Raising a lower bound for paired electrons, a few operators at a time: 8 electrons in 6 orbitals of nitroxyl with its N–H bond stretched to 2.70 Å

Nitroxyl (HNO, SMILES N=O), with its N–H bond stretched from 1.06 to 2.70 Å. It lies in the xy plane. Bond lengths in Å: N–O 1.20. We keep 8 electrons in 6 localized RHF/def2-SVP orbitals, and freeze the other 8. Filled in the mean field: 1 = σ(N–H), 2 = sp(N), 3 = πz(N–O), 4 = p(O). Empty: 5 = πz*(N–O), 6 = σ*(O–N–H).

We keep only the states in which every orbital is empty or holds a pair (seniority zero), so that each orbital is a pseudospin. Let b_p remove the pair from orbital p, and n_p = b_p†b_p. Operators on different orbitals commute, b_p b_p = 0 and b_p b_p† = 1 − n_p. Then H = Σ ε_p n_p + Σ_(p<q) [V_pq n_p n_q + K_pq (b_p†b_q + b_q†b_p)], where ε is the energy of a pair, V the repulsion of two pairs and K the exchange integral. It is defined by these rounded values, in millihartree, and any others are zero.
ε1 = −4966, ε2 = −7109, ε3 = −7080, ε4 = −6638, ε5 = −6675, ε6 = −5333
V12 = 1538, V13 = 1203, V14 = 1074, V15 = 1397, V16 = 1247, V23 = 1673, V24 = 1372, V25 = 2139, V26 = 1650, V34 = 2217, V35 = 1904, V36 = 1485, V45 = 1949, V46 = 1313, V56 = 1633
K12 = 52, K13 = 6, K14 = 36, K15 = 11, K16 = 185, K23 = 31, K24 = 7, K25 = 85, K26 = 55, K34 = 25, K35 = 180, K36 = 9, K45 = 14, K46 = 100, K56 = 16

E₀ is the lowest energy of this H for 4 pairs. Leaving out states can only raise the energy, so a lower bound for this H is not one for the whole active space. ⟨H⟩ is linear in the moments, the expectation values of normal-ordered products. As H is real, we can take the state to be real, so that a product and its adjoint have the same moment. Minimizing ⟨H⟩ over all values of the moments that meet a chosen set of necessary conditions is a semidefinite program, and gives a lower bound (the moment or sum-of-squares hierarchy, or bootstrap).

The conditions that we impose are:
- Products of occupations have the moments of some probability distribution over determinants with 4 pairs. Any other moment has the box bounds ±0.5.
- The square O†O has ⟨O†O⟩ ≥ 0 for every real combination O of the operators in a chosen basis, so that their moment matrix ⟨A†B⟩ is positive semidefinite. The basis can hold products of b, b† and n on up to two orbitals. The matrix has a block for each change in the number of pairs: b (with nb), b† (with nb†), b†b (with 1, n and nn), bb and b†b†. A moment enters the program when it first appears in H or in a condition, so a larger basis can bring new unknowns. So we test a candidate on the known part of its matrix, leaving out the operators whose products with it are new moments.

This H is small enough to diagonalize, so we do that first. To make a trial state, we take the main kets of the exact lowest state, and optimize and round their amplitudes. This trial state, which we don't normalize, gives an upper bound. Its kets list the orbitals that hold a pair.
ψ = 200|1 2 3 4⟩ − 99|2 3 4 6⟩ − 42|1 2 4 5⟩ + 22|2 4 5 6⟩ − 15|1 2 3 6⟩ − 14|1 3 4 5⟩ + 6|3 4 5 6⟩ − 4|1 3 4 6⟩ + 3|1 2 5 6⟩ − 2|1 2 3 5⟩ + |1 3 5 6⟩
Its energy is U ≈ −16860.189, and its correlation energy, counted from its first ket, is 144. The orbitals hold 1.61, 1.99, 1.91, 1.99, 0.09 and 0.40 electrons, each rounded separately. By the gap we mean U minus the lower bound, and by a gain or loss a rise or fall of the lower bound. We also use E₀ to judge our progress and decide when to stop.

We start with these operators in the basis:
Block b: b1, b2, b3, b4, b5, b6
The bound is then −16981.8.

At each step we look for single operators or small groups that would rule out the current minimizer, and shortlist them, mainly by cheap estimates that use ψ. We try each candidate by solving again, and keep the one that raises the bound most per operator. Those that we show or work through are picked afterwards: the winner, and a sample that favours large gains and violations. Choices are made before rounding, and ties or very near ties are broken arbitrarily. Gains, losses and computed bounds follow from the rounded gaps, so a very small gain or loss shows as zero. Moments, matrix entries, weights and other diagnostics are each rounded from unrounded values, so they can disagree in the last digits, or show as zero when small. Numbers are computed in floating point unless they are called proved. Proved bounds are rounded outwards, and the windows between them come from the printed numbers, as do percentages. By the minimizer we mean the optimal moments, taken near their analytic centre if they aren't unique.

The dual solution is a certificate: it writes ⟨H⟩ as the bound plus nonnegative terms, such as weighted squares. A term's slack is its value in ψ, so the slacks add up to the gap and show where the bound, or ψ, falls short. In a tight certificate, an operator's square can therefore have a large weight only if the operator nearly annihilates ψ. A certificate's split into squares isn't unique, so squares that we quote in different places can come from different splits.

Step 1. The gap is 121.6. We try 25 candidates, and show 11.
Terms with most slack, taking at most one from each block: the square of b5 + 0.61 b2 + 0.58 b1 − 0.45 b4 + … with weight 38 has 33; 40(0.5 + ⟨b3†b4⟩) has 20; 23(0.5 + ⟨b1†b2⟩) has 12.
(a) The minimizer has ⟨b3†b4⟩ = −0.5 (0.00 in ψ; coefficient 50 in ⟨H⟩, counting every term with this moment), ⟨n3⟩ = 1, ⟨n4⟩ = 1 and ⟨n3n4⟩ = 1. For O = n3b4† + n4b3†,
⟨O†O⟩ = [⟨n3⟩ − ⟨n3n4⟩] + [⟨n4⟩ − ⟨n3n4⟩] + 2⟨b3†b4⟩ = 0.00 + 0.00 − 1.00 = −1.00, against 0.05 in ψ.
Adding n3b4† and n4b3† gains 20.0.
(b) The minimizer has ⟨b4†b6⟩ = −0.5 (−0.06 in ψ; coefficient 200 in ⟨H⟩), ⟨n6⟩ = 0.29 and ⟨n4n6⟩ = 0.29. For O = b6 − 0.7 n4b6 + 0.4 b4,
⟨O†O⟩ = ⟨n6⟩ + 0.49⟨n4n6⟩ + 0.16⟨n4⟩ − 1.4⟨n4n6⟩ + 0.8⟨b4†b6⟩ = 0.29 + 0.14 + 0.16 − 0.41 − 0.40 = −0.22, against 0.13 in ψ.
Adding n4b6 would bring in 4 new moments. It gains 22.3.
Gains from other candidates: b4†b3 and n4 → 18.0; b4†b3, n4 and n3n4 → 20.0; n2b3 → 3.6; n3b2 → 3.5; n3b4 → 18.4; n3b5 → 8.5; n4b3 → 18.0; b3† and n3b4† → 20.0; b4† and n4b3† → 20.0.
We keep n4b6. To see why n4b6 and b6 go together, note that n4b6|2 3 4 6⟩ = b6|2 3 4 6⟩. So this ket of ψ is annihilated by n4b6 − b6. Its square averages to 0.0045 in ψ, against 0.20 for n4b6 alone. The new certificate has n4b6 in the square of b6 − n4b6 + 0.16 b4, with weight 192.

In tables, O combines the new operators, and perhaps some already in the basis, so that its square has a negative average at the minimizer.

Step 2. The gap is 99.3. We try 26 candidates, and show 7.
The off-diagonal moments that lower the minimizer's energy most, relative to ψ, are ⟨b1†b2⟩ = −0.5 (0.01 in ψ; coefficient 104 in ⟨H⟩), ⟨b2†b3⟩ = −0.5 (0.01 in ψ; coefficient 62 in ⟨H⟩) and ⟨b3†b4⟩ = −0.5 (0.00 in ψ; coefficient 50 in ⟨H⟩).
The minimizer has ⟨b1†b4⟩ = −0.201 (0.03 in ψ; coefficient 72 in ⟨H⟩), ⟨n4n6⟩ = 0.145 (0.20 in ψ), ⟨n1⟩ = 0.78, ⟨n4⟩ = 0.98, ⟨n1n4⟩ = 0.783 and ⟨n4b1†b6⟩ = −0.317. For O = n4b6 + 0.5 b1 + 0.5 b4 − 0.45 n1b4,
⟨O†O⟩ = ⟨n4n6⟩ + 0.25⟨n1⟩ + 0.25⟨n4⟩ + 0.2025⟨n1n4⟩ + ⟨n4b1†b6⟩ + 0.5⟨b1†b4⟩ − 0.45⟨n1n4⟩ = 0.744 (diagonal) − 0.770 (cross terms) = −0.026, against 0.068 in ψ.
Adding n1b4 would bring in 4 new moments. It gains 0.2.
Other candidates:
add | O | ⟨O†O⟩ | in ψ | gain
n1b2 | b2 − 0.9 n1b2 + 0.6 b1 | −0.093 | 0.50 | 3.8
n2b1 | b1 − 0.9 n2b1 + 0.4 b2 | −0.23 | 0.18 | 22.1
n3b4 | b4 − 0.9 n3b4 + 0.4 b3 | −0.23 | 0.21 | 18.6
n4b2 | b2 − 0.9 n4b2 − 0.5 b4 | −0.22 | 0.26 | 3.6
b1†, b2†, b3† | b2† + 0.9 b3† + 0.8 b1† | −2.1 | 0.20 | 26.6
n3b4†, n4b3† | n3b4† + n4b3† | −1.0 | 0.05 | 19.8
We keep n2b1. Note that n2b1|1 2 3 4⟩ = b1|1 2 3 4⟩. So this ket of ψ is annihilated by n2b1 − b1. Its square averages to 0.0041 in ψ, against 0.80 for n2b1 alone. The new certificate has n2b1 in the square of b1 − n2b1 + 0.05 b2 + …, with weight 455.

Step 3. The gap is 77.2. We try 29 candidates, and show 10.
Terms with most slack: the square of b6 + 0.75 b5 + 0.71 b1 − 0.26 n2b1 + … with weight 309 has 23; 40(0.5 + ⟨b3†b4⟩) has 20; 292⟨n1n2n4n5⟩ has 10.
The minimizer has ⟨b2†b4⟩ = 0.5 (0.00 in ψ; coefficient 14 in ⟨H⟩), ⟨n2⟩ = 1.00, ⟨n4⟩ = 0.98 and ⟨n2n4⟩ = 0.98. For O = n2b4† − n4b2†,
⟨O†O⟩ = [⟨n2⟩ − ⟨n2n4⟩] + [⟨n4⟩ − ⟨n2n4⟩] − 2⟨b2†b4⟩ = 0.02 + 0.00 − 1.00 = −0.98, against 0.01 in ψ.
Adding n2b4† and n4b2† gains 5.2.
Other candidates:
add | O | ⟨O†O⟩ | in ψ | gain
n3, b3†b4, n3n4 | b3†b4 + 0.7 n3 − 0.5 n3n4 | −0.65 | 0.085 | 19.7
n1b3 | b3 − n1b3 + 0.7 n2b1 | −0.075 | 0.58 | 0.2
n2b3 | b3 − 0.9 n2b3 + 0.4 b2 | −0.23 | 0.18 | 2.8
n2b6 | b6 − 0.9 n2b6 + 0.2 b2 | −0.040 | 0.037 | 3.5
n3b4 | b4 − 0.9 n3b4 + 0.4 b3 | −0.23 | 0.21 | 18.6
n4b3 | b3 − 0.9 n4b3 + 0.5 b4 | −0.22 | 0.26 | 12.1
b3†, n3b4† | b3† + n3b4† | −1.0 | 0.05 | 19.7
b4†, n3b4†, n4b3† | n4b3† + 0.7 b4† + 0.7 n3b4† | −1.4 | 0.06 | 19.7
n3b4†, n4b3† | n3b4† + n4b3† | −1.0 | 0.05 | 19.7
We keep n3b4. Note that n3b4|1 2 3 4⟩ = b4|1 2 3 4⟩. So this ket of ψ is annihilated by n3b4 − b4. Its square averages to 0.043 in ψ, against 1.0 for n3b4 alone. The new certificate has n3b4 in the square of b4 − n3b4 + 0.08 b3 − 0.05 n4b6, with weight 247.

If a square averages to −v at the minimizer, forcing it up to zero should raise the bound by about kv²/2, where k is its stiffness. A new operator often gains more than that, since it allows other squares too. One extra solve gives the stiffness of every square: 1/k = gᵀ(∇²Φ)⁻¹g, where g is the gradient of that average with respect to the independent moments, and Φ = −μ Σ log det is the interior-point solver's barrier, summed over the blocks and scalar inequalities, at the central path's point with μ = gap/200. These estimates can be a poor guide, so we leave them out at steps where box bounds account for much of the gap, and out of a step's table, or its set of worked examples, if that has an estimate far above the gap.

Step 4. The gap is 58.6. We try 25 candidates, and show 9.
(a) The minimizer has ⟨b2†b4⟩ = 0.5 (0.00 in ψ; coefficient 14 in ⟨H⟩), ⟨n4⟩ = 0.98 and ⟨n2n4⟩ = 0.98. For O = b4† − n4b2†,
⟨O†O⟩ = [1 − ⟨n4⟩] + [⟨n4⟩ − ⟨n2n4⟩] − 2⟨b2†b4⟩ = 0.02 + 0.00 − 1.00 = −0.98, against 0.01 in ψ.
Adding b4† and n4b2† would give the enlarged matrix the lowest eigenvalue −0.49, whose eigenvector's square has stiffness 210, which suggests a gain of 25. They gain 5.3.
(b) The minimizer has ⟨n2⟩ = 1.00. For O = b4 − 0.9 n2b4 − 0.4 b2,
⟨O†O⟩ = ⟨n4⟩ + 0.81⟨n2n4⟩ + 0.16⟨n2⟩ − 1.8⟨n2n4⟩ − 0.8⟨b2†b4⟩ = 0.98 + 0.79 + 0.16 − 1.76 − 0.40 = −0.23, against 0.17 in ψ.
Adding n2b4 would bring in the new moments ⟨n2b3†b4⟩, ⟨n2b4†b5⟩ and ⟨n2b4†b6⟩, and give eigenvalue −0.16 and stiffness 570, so we expect 7.3. It gains 5.3.
Gains from other candidates: the constant, b2†b3 and b4†b3 → 7.9; b2†b3 and b4†b3 → 4.7; n3b5 → 4.4; n4b1 → 1.3; n4b3 → 1.1; b2†, b3† and b4† → 9.5; n2b4† and n4b2† → 5.3.
We keep n2b4. Note that n2b4|1 2 3 4⟩ = b4|1 2 3 4⟩. So this ket of ψ is annihilated by n2b4 − b4. Its square averages to 0.005 in ψ, against 1.0 for n2b4 alone. The new certificate has n2b4 in the square of b4 − 0.85 n2b4 − 0.76 n4b6 − 0.39 n2b1 + …, with weight 68.

Step 5. The gap is 53.3. We try 25 candidates, and show 9.
Off the diagonal, the energy is lowered most by ⟨b2†b3⟩ = −0.5 (0.01 in ψ; coefficient 62 in ⟨H⟩), ⟨b4†b6⟩ = −0.15 (−0.06 in ψ; coefficient 200 in ⟨H⟩) and ⟨b3†b5⟩ = −0.24 (−0.20 in ψ; coefficient 360 in ⟨H⟩).
The minimizer has ⟨b2†b3⟩ = −0.5 (0.01 in ψ; coefficient 62 in ⟨H⟩), ⟨n2⟩ = 1.00 and ⟨n2n3⟩ = 0.99. For O = b2† + n2b3†,
⟨O†O⟩ = [1 − ⟨n2⟩] + [⟨n2⟩ − ⟨n2n3⟩] + 2⟨b2†b3⟩ = 0.00 + 0.01 − 1.00 = −0.99, against 0.08 in ψ.
Adding b2† and n2b3† would give eigenvalue −0.50 and stiffness 120, so we expect 15. They gain 3.1.
Other candidates:
add | lowest eigenvector of the enlarged matrix | eigenvalue −v | eigenvector's square in ψ | k | kv²/2 | gain
1, b2†b3, n3 | 0.7 b2†b3 − 0.4 n3 + 0.6 | −0.38 | 0.049 | 190 | 14 | 3.1
n2b6 | 0.6 n2b6 − 0.6 n4b6 − 0.5 b6 − 0.1 b2 + … | −0.011 | 0.013 | 9800 | 0.6 | 1.0
n3b1 | 0.7 n3b1 − 0.4 n2b1 + 0.4 n3b4 − 0.3 b1 + … | −0.018 | 0.042 | 370 | 0.1 | 0.3
n3b5 | 0.8 b5 − 0.6 n3b5 + 0.2 b3 + … | −0.030 | 0.0008 | 10000 | 4.5 | 4.4
n4b3 | 0.6 n3b4 − 0.5 b3 + 0.5 n4b3 − 0.3 b4 + … | −0.036 | 0.019 | 1800 | 1.2 | 1.1
b2†, b3† | 0.7 b2† + 0.7 b3† | −0.50 | 0.038 | 120 | 15 | 3.1
b3†, n3b2† | 0.7 n3b2† + 0.7 b3† | −0.50 | 0.038 | 120 | 15 | 3.1
n2b3†, n3b2† | 0.7 n3b2† + 0.7 n2b3† | −0.50 | 0.038 | 120 | 15 | 3.1
We keep n3b5.

Step 6. The gap is 48.9. We try 30 candidates, and show 8.
Terms with most slack: the square of b6 + 0.71 b1 + 0.66 b5 + 0.27 b4 + … with weight 309 has 23; 13(0.5 + ⟨b2†b3⟩) has 7.
The minimizer has ⟨b2†b3⟩ = −0.5 (0.01 in ψ; coefficient 62 in ⟨H⟩), ⟨n3⟩ = 0.96 and ⟨n2n3⟩ = 0.96. For O = b3† + n3b2†,
⟨O†O⟩ = [1 − ⟨n3⟩] + [⟨n3⟩ − ⟨n2n3⟩] + 2⟨b2†b3⟩ = 0.04 + 0.00 − 1.00 = −0.96, against 0.08 in ψ.
Adding b3† and n3b2† would give eigenvalue −0.48 and stiffness 560, so we expect 65, except that a gain can't exceed the gap. They gain 7.5.
Other candidates:
add | eigenvector | −v | in ψ | k | kv²/2 | gain
n2, b2†b3, n2n3 | 0.7 b2†b3 + 0.5 n2 − 0.4 n2n3 | −0.37 | 0.049 | 870 | 60 | 7.5
n2b3 | 0.7 b3 − 0.6 n2b3 + 0.3 b2 + 0.3 n3b5 + … | −0.13 | 0.11 | 3000 | 25 | 7.6
n3b2 | 0.6 b2 − 0.6 n3b2 + 0.3 b3 + 0.3 n2b4 + … | −0.12 | 0.13 | 2700 | 19 | 6.6
n4b2 | 0.5 n3b4 + 0.5 b2 − 0.5 n4b2 − 0.3 b4 + … | −0.042 | 0.015 | 3700 | 3.3 | 1.9
n4b3 | 0.5 b3 − 0.5 n3b4 − 0.5 n4b3 + 0.3 b4 + … | −0.10 | 0.022 | 3600 | 18 | 5.6
b2†, n2b3† | 0.7 b2† + 0.7 n2b3† | −0.48 | 0.037 | 560 | 65 | 7.5
n2b3†, n3b2† | 0.7 n3b2† + 0.7 n2b3† | −0.48 | 0.037 | 560 | 65 | 7.5
We keep n2b3. Note that n2b3|1 2 3 4⟩ = b3|1 2 3 4⟩. So this ket of ψ is annihilated by n2b3 − b3. Its square averages to 0.005 in ψ, against 1.0 for n2b3 alone. The new certificate has n2b3 in the square of n3b5 − 0.5 n2b3 + 0.46 b3 + 0.18 n3b4 + …, with weight 117.

Step 7. The gap is 41.3. We try 28 candidates, and show 7.
(a) The minimizer has ⟨n2b3†b4⟩ = −0.23 (0.00 in ψ; coefficient 0 in ⟨H⟩), ⟨n2⟩ = 1.00, ⟨n4⟩ = 0.98, ⟨n2n4⟩ = 0.98 and ⟨n3n4⟩ = 0.92. For O = n2b4† + 0.9 n4b3†,
⟨O†O⟩ = [⟨n2⟩ − ⟨n2n4⟩] + 0.81[⟨n4⟩ − ⟨n3n4⟩] + 1.8⟨n2b3†b4⟩ = 0.02 + 0.05 − 0.41 = −0.34, against 0.042 in ψ.
Adding n2b4† and n4b3† would give eigenvalue −0.19 and stiffness 2300, so we expect 42, except that a gain can't exceed the gap. They gain 7.3.
(b) The minimizer has ⟨n2n3⟩ = 0.94. For O = b4†b2 + 0.9 b3†b2,
⟨O†O⟩ = [⟨n2⟩ − ⟨n2n4⟩] + 0.81[⟨n2⟩ − ⟨n2n3⟩] + 1.8⟨n2b3†b4⟩ = 0.02 + 0.05 − 0.41 = −0.34, against 0.042 in ψ.
Adding b3†b2 and b4†b2 would give eigenvalue −0.19 and stiffness 2300, so we expect 42, except that a gain can't exceed the gap. They gain 7.3.
(c) The minimizer has ⟨n2n3n4⟩ = 0.92. For O = n2b3 + 0.9 n2b4 − 0.9 n4b3 − 0.8 n3b4,
⟨O†O⟩ = ⟨n2n3⟩ + 0.81⟨n2n4⟩ + 1.45⟨n3n4⟩ + 1.8⟨n2b3†b4⟩ − 3.24⟨n2n3n4⟩ = 0.94 + 0.79 + 1.33 − 0.41 − 2.98 = −0.33, against 0.068 in ψ.
Adding n4b3 would bring in 4 new moments, and give eigenvalue −0.14 and stiffness 3600, so we expect 35. It gains 7.3.
Gains from other candidates: b4†b3, n2n4 and n3n4 → 7.2; n4b1 → 0.7; n6b2 → 1.0; n2b3†, n2b4† and n3b5† → 8.8.
We keep n4b3.

Step 8. The gap is 34.0. We try 29 candidates, and show 8.
Terms with most slack: the square of b6 + 0.7 b1 + 0.55 b5 − 0.26 n2b1 + … with weight 360 has 22.
Off the diagonal, the energy is lowered most by ⟨b4†b6⟩ = −0.15 (−0.06 in ψ; coefficient 200 in ⟨H⟩), ⟨b2†b5⟩ = −0.15 (−0.06 in ψ; coefficient 170 in ⟨H⟩), ⟨b2†b6⟩ = −0.12 (−0.02 in ψ; coefficient 110 in ⟨H⟩) and ⟨b1†b4⟩ = −0.07 (0.03 in ψ; coefficient 72 in ⟨H⟩).
add | eigenvector | −v | in ψ | k | kv²/2 | gain
n2, b2†b5 | b2†b5 + 0.1 n2 | −0.020 | 0.0071 | 13000 | 2.6 | 2.6
n1b2 | 0.7 b1 − 0.7 n2b1 + 0.1 b2 − 0.1 n1b2 + … | −0.0042 | 0.0079 | 54000 | 0.5 | 0.9
n2b5 | 0.6 n2b5 − 0.6 b5 − 0.6 n3b5 − 0.2 b2 + … | −0.020 | 0.0095 | 13000 | 2.6 | 3.0
n3b2 | 0.6 n3b5 + 0.5 b5 + 0.4 n2b4 + 0.2 n3b2 + … | −0.0021 | 0.012 | 6700 | <0.1 | 0.1
n5b4 | 0.5 b5 + 0.5 n3b4 + 0.5 n5b4 − 0.4 n3b5 + … | −0.0032 | 0.0023 | 47000 | 0.2 | 0.3
b2†, n2b5† | b2† + 0.2 n2b5† | −0.022 | 0.0082 | 11000 | 2.7 | 2.7
n1b3†, n3b1† | 0.8 n1b3† + 0.6 n3b1† | −0.42 | 0.10 | 11 | 1.0 | 0.8
n1b3†, n3b1†, n4b3† | 0.7 n3b1† + 0.5 n1b3† + 0.5 n4b3† | −0.61 | 0.12 | 5.3 | 1.0 | 0.8
We keep n2b5.

Step 9. The gap is 31.0. We try 28 candidates, and show 7.
add | eigenvector | −v | in ψ | k | kv²/2 | gain
n1b2 | 0.7 b1 − 0.6 n2b1 + 0.3 b2 − 0.3 n1b2 + … | −0.019 | 0.023 | 19000 | 3.4 | 2.6
n3b1 | 0.7 n3b1 − 0.5 b1 − 0.4 n2b1 − 0.2 n4b3 + … | −0.19 | 0.24 | 16 | 0.3 | 1.1
n4b1 | 0.7 n4b1 − 0.6 n2b1 − 0.3 b1 − 0.2 n4b6 + … | −0.020 | 0.033 | 2400 | 0.5 | 2.1
n5b1 | 0.6 b1 − 0.6 n2b1 − 0.5 n5b1 − 0.2 b5 + … | −0.0030 | 0.0083 | 160000 | 0.7 | 1.0
b1†, n1b2† | 0.9 n1b2† + 0.4 b1† | −0.038 | 0.043 | 5000 | 3.6 | 2.6
n1b2†, n2b1† | 0.9 n1b2† + 0.4 n2b1† | −0.038 | 0.043 | 5000 | 3.6 | 2.6
b1†b2†, b2†b5† | 0.7 b1†b2† − 0.7 b2†b5† | −0.011 | 0.0010 | 40000 | 2.4 | 2.8
We keep n1b2.

Step 10. The gap is 28.40. We try 26 candidates, and show 6.
add | eigenvector | −v | in ψ | k | kv²/2 | gain
n1b3 | 0.8 n1b3 − 0.3 b3 − 0.3 n4b3 − 0.3 n2b1 + … | −0.11 | 0.40 | 11 | 0.07 | 0.28
n1b6 | 0.8 n1b6 + 0.5 n4b6 + 0.1 n1b2 + 0.1 b1 + … | −0.018 | 0.024 | 4800 | 0.78 | 2.72
n2b6 | 0.7 n4b6 − 0.6 n2b6 + 0.3 b6 + 0.09 n1b2 + … | −0.015 | 0.014 | 11000 | 1.2 | 2.95
n3b1 | 0.7 n3b1 − 0.5 b1 − 0.4 n2b1 − 0.2 n4b3 + … | −0.19 | 0.25 | 15 | 0.27 | 1.10
n1b3†, n3b1†, n4b3† | 0.7 n3b1† + 0.5 n1b3† + 0.5 n4b3† | −0.61 | 0.12 | 4.8 | 0.89 | 0.68
n2b4†, n2b6† | n2b4† + 0.1 n2b6† | −0.012 | 0.0024 | 28000 | 2.0 | 2.48
We keep n2b6.

Step 11. The gap is 25.45. We try 27 candidates, and show 11.
(a) The minimizer has ⟨n5n6⟩ = 0.0600 (0.01 in ψ), ⟨n2b5†b6⟩ = −0.045 (0.00 in ψ; coefficient 0 in ⟨H⟩), ⟨n5⟩ = 0.060 and ⟨n2n6⟩ = 0.20. For O = b5 − 0.9 n6b5 + 0.2 n2b6,
⟨O†O⟩ = ⟨n5⟩ + 0.81⟨n5n6⟩ + 0.04⟨n2n6⟩ − 1.8⟨n5n6⟩ + 0.4⟨n2b5†b6⟩ = 0.0600 + 0.0486 + 0.0080 − 0.1080 − 0.0180 = −0.0094, against 0.046 in ψ.
Adding n6b5 would bring in 10 new moments, and give eigenvalue −0.0083 and stiffness 4400, so we expect 0.15. It gains 1.24.
(b) The minimizer has ⟨n2b1†b4⟩ = −0.23 (0.03 in ψ; coefficient 0 in ⟨H⟩), ⟨n1n2⟩ = 0.794, ⟨n1n4⟩ = 0.797, ⟨n2n4⟩ = 0.99 and ⟨n1n2n4⟩ = 0.794. For O = n2b1 − n4b1 + 0.2 n2b4,
⟨O†O⟩ = ⟨n1n2⟩ + ⟨n1n4⟩ + 0.04⟨n2n4⟩ − 2⟨n1n2n4⟩ + 0.4⟨n2b1†b4⟩ = 0.794 + 0.797 + 0.040 − 1.588 − 0.092 = −0.049, against 0.060 in ψ.
Adding n4b1 would bring in 4 new moments, and give eigenvalue −0.042 and stiffness 970, so we expect 0.86. It gains 2.71.
(c) The minimizer has ⟨b1†b4⟩ = −0.24 (0.03 in ψ; coefficient 72 in ⟨H⟩), ⟨n1⟩ = 0.80 and ⟨n4⟩ = 0.99. For O = n1b4† + 0.7 n4b1†,
⟨O†O⟩ = [⟨n1⟩ − ⟨n1n4⟩] + 0.49[⟨n4⟩ − ⟨n1n4⟩] + 1.4⟨b1†b4⟩ = 0.00 + 0.09 − 0.34 = −0.25, against 0.14 in ψ.
Adding n1b4† and n4b1† would give eigenvalue −0.15 and stiffness 150, so we expect 1.7. They gain 2.61.
Gains from other candidates: b4†b2 and b4†b6 → 1.54; n1b4 → 2.74; n3b1 → 0.86; n3b6 → 0.28; n4b2 → 1.83; n1b3†, n3b1† and n2b3† → 0.64; b1†b4† and b4†b6† → 2.17; b2†b4†, b3†b4† and b4†b6† → 1.91.
We keep n1b4. The new certificate has n1b4 in the square of n4b6 + 0.28 n2b1 + 0.25 b1 − 0.14 n1b4 + …, with weight 206.

Step 12. The gap is 22.71. We try 26 candidates, and show 9.
Terms with most slack: the square of b6 + 0.67 b5 + 0.54 b1 − 0.38 n2b5 + … with weight 333 has 9.
(a) The minimizer has ⟨b2†b6⟩ = −0.094 (−0.02 in ψ; coefficient 110 in ⟨H⟩), ⟨n2⟩ = 0.990, ⟨n6⟩ = 0.222, ⟨n1n2⟩ = 0.78, ⟨n2n4⟩ = 0.982, ⟨n2b1†b6⟩ = −0.390 and ⟨n4b2†b6⟩ = −0.031. For O = b2 + b6 − 0.9 n4b2 + 0.5 n2b1,
⟨O†O⟩ = ⟨n2⟩ + ⟨n6⟩ + 0.81⟨n2n4⟩ + 0.25⟨n1n2⟩ + 2⟨b2†b6⟩ − 1.8⟨n2n4⟩ − 1.8⟨n4b2†b6⟩ + ⟨n2b1†b6⟩ = 2.202 (diagonal) − 2.290 (cross terms) = −0.088, against 0.018 in ψ.
Adding n4b2 would bring in the new moments ⟨n4b1†b2⟩, ⟨n4b2†b5⟩ and ⟨n3n4b2†b5⟩, and give eigenvalue −0.047 and stiffness 1400, so we expect 1.5. It gains 1.91.
(b) The minimizer has ⟨n4b1†b3⟩ = −0.5 (0.00 in ψ; coefficient 0 in ⟨H⟩), ⟨n1⟩ = 0.79, ⟨n1n3⟩ = 0.78 and ⟨n3n4⟩ = 0.93. For O = b1 − 0.9 n3b1 + 0.5 n4b3,
⟨O†O⟩ = ⟨n1⟩ + 0.81⟨n1n3⟩ + 0.25⟨n3n4⟩ − 1.8⟨n1n3⟩ + ⟨n4b1†b3⟩ = 0.79 + 0.63 + 0.23 − 1.40 − 0.50 = −0.25, against 0.28 in ψ.
Adding n3b1 would bring in 4 new moments, and give eigenvalue −0.19 and stiffness 14, so we expect 0.25. It gains 0.80.
Gains from other candidates: b4†b2 and b4†b6 → 1.45; n1b6 → 1.64; n3b2 → 0.94; n6b5 → 1.16; n1b3†, n3b1† and n4b3† → 0.60; b2†b4† and b4†b6† → 1.98; b2†b5† and b2†b6† → 2.31.
We keep n4b2.

Step 13. The gap is 20.80. We try 22 candidates, and show 10.
Off the diagonal, the energy is lowered most by ⟨b4†b6⟩ = −0.10 (−0.06 in ψ; coefficient 200 in ⟨H⟩), ⟨b2†b6⟩ = −0.07 (−0.02 in ψ; coefficient 110 in ⟨H⟩) and ⟨b1†b3⟩ = −0.49 (0.00 in ψ; coefficient 12 in ⟨H⟩).
add | eigenvector | −v | in ψ | k | kv²/2 | gain
b4†b1, b6†b1 | b4†b1 + 0.1 b6†b1 | −0.0077 | 0.0010 | 33000 | 1.0 | 0.80
n1b6 | 0.8 n1b6 + 0.3 b6 + 0.3 n2b6 + 0.2 b2 + … | −0.019 | 0.011 | 9600 | 1.7 | 1.43
n3b1 | 0.7 n3b1 − 0.5 n2b1 − 0.4 b1 − 0.2 n4b3 + … | −0.19 | 0.24 | 13 | 0.23 | 0.76
n3b2 | 0.6 b5 − 0.5 n3b2 − 0.3 n2b3 + 0.3 b2 + … | −0.036 | 0.030 | 1700 | 1.1 | 1.21
n3b6 | 0.8 n3b6 − 0.3 n2b6 − 0.3 n2b5 − 0.3 b6 + … | −0.016 | 0.050 | 220 | 0.03 | 0.17
n6b2 | 0.6 n4b6 − 0.5 n6b2 − 0.4 n1b2 + 0.3 b2 + … | −0.0049 | 0.0024 | 18000 | 0.22 | 0.28
n6b4 | 0.6 n4b6 − 0.4 b4 + 0.4 n6b4 + 0.3 n1b4 + … | −0.0051 | 0.0011 | 22000 | 0.29 | 0.39
n1b3†, n3b1†, n2b3† | 0.7 n3b1† + 0.5 n1b3† + 0.5 n2b3† | −0.61 | 0.12 | 4.3 | 0.80 | 0.61
n1b4†, n4b6† | n1b4† + 0.1 n4b6† | −0.0077 | 0.0010 | 33000 | 1.0 | 0.80
b2†b3†, b3†b5† | 0.7 b3†b5† + 0.7 b2†b3† | −0.045 | 0 | 1300 | 1.3 | 1.07
We keep n1b6.

Step 14, showing only what we keep:
step | gap | add | O | ⟨O†O⟩ | in ψ | gain
14 | 19.37 | n3b2 | b5 + 0.6 b2 − 0.6 n3b2 + 0.2 b3 | −0.044 | 0.024 | 2.05

Step 15. The gap is 17.32. We try 21 candidates, and show 5.
Gains from some candidates: n3b1 → 0.67; n3b6 → 0.11; n1b3† and n3b1† → 0.62; n1b3†, n3b1† and n4b3† → 0.62; b3†b5† and b3†b6† → 0.60.
A larger group can help where its members can't. So when progress is slow, we may also add many of a block's operators at once, and repeatedly drop those that the certificate needs least. Of the groups along the way that are small enough for one step (never over 14) and keep over 15% of the gain that the pruning starts with, we take the one that gains most per operator. Blocks that lack fewer than four operators are left out. A dash means that the operators added gain too little to be worth pruning, or that pruning left no such group. In block b†b the pruning starts from only 40 of the missing operators.
block | missing operators | gain from all | group left by pruning | its gain | per operator
b†b | 52 | 17.22 | b1†b2, b4†b2, b6†b2, n1n2, n1n4 | 6.26 | 1.25
b | 16 | 6.26 | n1b3, n6b3, n6b4, n6b5 | 3.52 | 0.88
b† | 36 | 17.22 | n2b1†, n2b4†, n4b2†, n2b6†, n3b5† | 9.36 | 1.87
bb | 15 | 0.05 | – | – | –
b†b† | 15 | 4.38 | b1†b2†, b1†b3†, b1†b4†, b1†b6†, b2†b3†, b2†b5†, b2†b6†, b3†b4†, b4†b5†, b4†b6† | 4.03 | 0.40
We keep n2b1†, n2b4†, n4b2†, n2b6† and n3b5†.

Steps 16 to 18, showing only what we keep:
step | gap | add | O | ⟨O†O⟩ | in ψ | gain
16 | 7.96 | n2b3† | n2b3† + 0.9 n2b1† | −0.69 | 0.20 | 2.51
17 | 5.45 | n1b6† | n2b4† + 0.8 n2b6† − 0.7 n1b6† | −0.040 | 0.0024 | 1.70
18 | 3.75 | b5† | n4b2† + 0.8 b5† − 0.7 n3b5† | −0.010 | 0.0013 | 1.25

With 22 operators added, the bound is −16862.691 and the gap is 2.502. We stop here to keep the program small.

Gains from completing one block: b†b → 2.400; b → 2.292; b† → 2.400; bb → 0.004; b†b† → 0.825.
Putting every allowed operator into the basis would leave a gap of 0.102.

To see which of the first 17 choices still matter, we take each out of the final basis in turn:
operators | gain when added | loss if removed now
n4b6 | 22.3 | 0.007
n2b1 | 22.1 | 0.60
n3b4 | 18.6 | 0.077
n2b4 | 5.3 | 5.08
n3b5 | 4.4 | 0.75
n2b3 | 7.6 | 0.479
n4b3 | 7.3 | 0.012
n2b5 | 3.0 | 0.123
n1b2 | 2.6 | 0.160
n2b6 | 2.95 | 0.59
n1b4 | 2.74 | 0.187
n4b2 | 1.91 | 9.20
n1b6 | 1.43 | 0.259
n3b2 | 2.05 | 0.272
n2b1†, n2b4†, n4b2†, n2b6†, n3b5† | 9.36 | 14.82
n2b3† | 2.51 | 2.60
n1b6† | 1.70 | 1.56

The sum-of-squares certificate for the conditions that we chose, rounded to rational numbers and verified in exact arithmetic, proves E₀ ≥ −16862.691. These are some of its main squares:
weight | operator | slack
988 | n2b6 − 0.7 b6 + 0.41 n2b1 − 0.24 b1 + … | 0.13
924 | n3b5 − 0.48 b5 − 0.34 n2b5 − 0.11 b3 + … | 0.12
724 | n2b5 − 0.69 b5 + 0.36 n2b3 − 0.29 b3 + … | 0.20
521 | n3b5† − 0.92 b5† + 0.4 n2b3† − 0.17 n4b2† + … | 0.01
204 | n2b1† + 0.49 n2b6† + … | 0.01
33 | b1 − 0.96 n4b2 + 0.96 b2 − 0.81 n2b1 + … | 0.24

With the trial state, we have proved −16862.691 ≤ E₀ ≤ −16860.189, a window of 2.502, or 1.7% of ψ's correlation energy. Our earlier diagonalization gave E₀ ≈ −16860.292, so the lower bound is off by 2.399 and the upper by 0.103.